Ground state of a quantum graph with two independent loops and four Dirichlet ends

The wires are AB, AD, BI, EG, FH, FI, GO of length 1; AC, BE, CF, FG, CO, EO, IO of length 2. On each, the Hamiltonian is −d²/dx². At an end marked O, ψ = 0. At the vertices A to I, ψ is continuous and its outgoing slopes add up to zero. Bound the lowest level λ₁.

Bounds are rounded outwards (lower ones down, upper ones up), and the tabulated energies are rounded up. Gaps come from the printed bounds.

The total length is 21, and cutting AD or FH would isolate a part from O, so rearrangement onto an interval with one free end gives λ₁ ≥ π²/1764 ≥ 0.00559.

The torsion function w solves −w″ = 1. Its vertex values, named after the vertices, obey Σ(own − neighbour's)/ℓ = Σℓ/2, summed over a vertex's wires, of lengths ℓ:

5A − 2B − C − 2D = 4
−2A + 5B − E − 2I = 4
−A + 3C − F = 6
−2A + 2D = 1
−B + 4E − 2G = 5
−C + 6F − G − 2H − 2I = 6
−2E − F + 5G = 4
−2F + 2H = 1
−2B − 2F + 5I = 4

So (A, B, C, D, E, F, G, H, I) = (2598, 2306, 2052, 2711, 1462, 2202, 1206, 2315, 1984)/226.

wire | ℓ | w, with x from the first end | maximum | ∫w | ∫w²
AB | 1 | 1299/113 − 179x/226 − x²/2 | 11.50 at A | 10.933 | 119.67
AC | 2 | 1299/113 − 47x/226 − x²/2 | 11.50 at A | 21.242 | 226.63
AD | 1 | 1299/113 + x − x²/2 | 11.996 at D | 11.829 | 139.95
BE | 2 | 1153/113 − 98x/113 − x²/2 | 10.20 at B | 17.339 | 152.69
BI | 1 | 1153/113 − 209x/226 − x²/2 | 10.20 at B | 9.574 | 91.84
CF | 2 | 1026/113 + 301x/226 − x²/2 | 9.967 at x = 301/226 | 19.490 | 190.04
EG | 1 | 731/113 − 143x/226 − x²/2 | 6.469 at E | 5.986 | 35.94
FG | 2 | 1101/113 − 136x/113 − x²/2 | 9.743 at F | 15.746 | 127.25
FH | 1 | 1101/113 + x − x²/2 | 10.24 at H | 10.077 | 101.56
FI | 1 | 1101/113 − 105x/226 − x²/2 | 9.743 at F | 9.344 | 87.40
CO | 2 | 1026/113 − 400x/113 − x²/2 | 9.080 at C | 9.746 | 61.28
EO | 2 | 731/113 − 505x/226 − x²/2 | 6.469 at E | 7.136 | 32.48
GO | 1 | 603/113 − 1093x/226 − x²/2 | 5.336 at G | 2.751 | 9.94
IO | 2 | 992/113 − 383x/113 − x²/2 | 8.779 at I | 9.445 | 57.50

For a positive function, the least value of −w″/w is a lower bound (Barta), so λ₁ ≥ 1/max w ≥ 0.08336. As a trial state, w gives λ₁ ≤ ∫w/∫w² ≈ 160.64/1434.2, at most 0.1121.

Grounding one more vertex (ψ = 0 there) gives a lowest level of at most λ₂. The new torsion function peaks at 6.362 for A, 5.587 for B, 6.348 for C, 7.836 for D, 9.239 for E, 7.181 for F, 9.961 for G, 9.463 for H and 6.608 for I. With B grounded it has A = 2687/824, C = 3941/824, D = 3099/824, E = 4447/1648, F = 524/103, G = 2387/824, H = 1151/206, I = 292/103 and peaks at H, so Barta gives λ₂ ≥ 0.178.

With more digits, the energy of w is 160.6394/1434.170 ≈ 0.112009, and its variance is 21/1434.170 − 0.112009² ≈ 0.002097. Temple's bound is 0.112009 − 0.002097/(0.178 − 0.112009), so λ₁ ≥ 0.0802, no better than Barta's 0.08336. Each further step solves −v″ = w and replaces w by v. The table gives its energy and variance, and Temple's bound both with λ₂ ≥ 0.178 and with λ₂ ≥ 0.45, which an exact count of levels proves.

step | upper | variance | lower, with 0.178 | with 0.45 | smaller gap/upper | time so far
1 | 0.1121 | 0.00210 | 0.0802 | 0.1058 | 5.6% | <1 ms
2 | 0.1104883 | 2.22×10⁻⁵ | 0.110159 | 0.110422 | 0.060% | 2 ms
3 | 0.110440826 | 9.26×10⁻⁷ | 0.1104271 | 0.1104380 | 0.0026% | 4 ms
4 | 0.11043851 | 4.8×10⁻⁸ | 0.11043779 | 0.11043836 | 0.00014% | 6 ms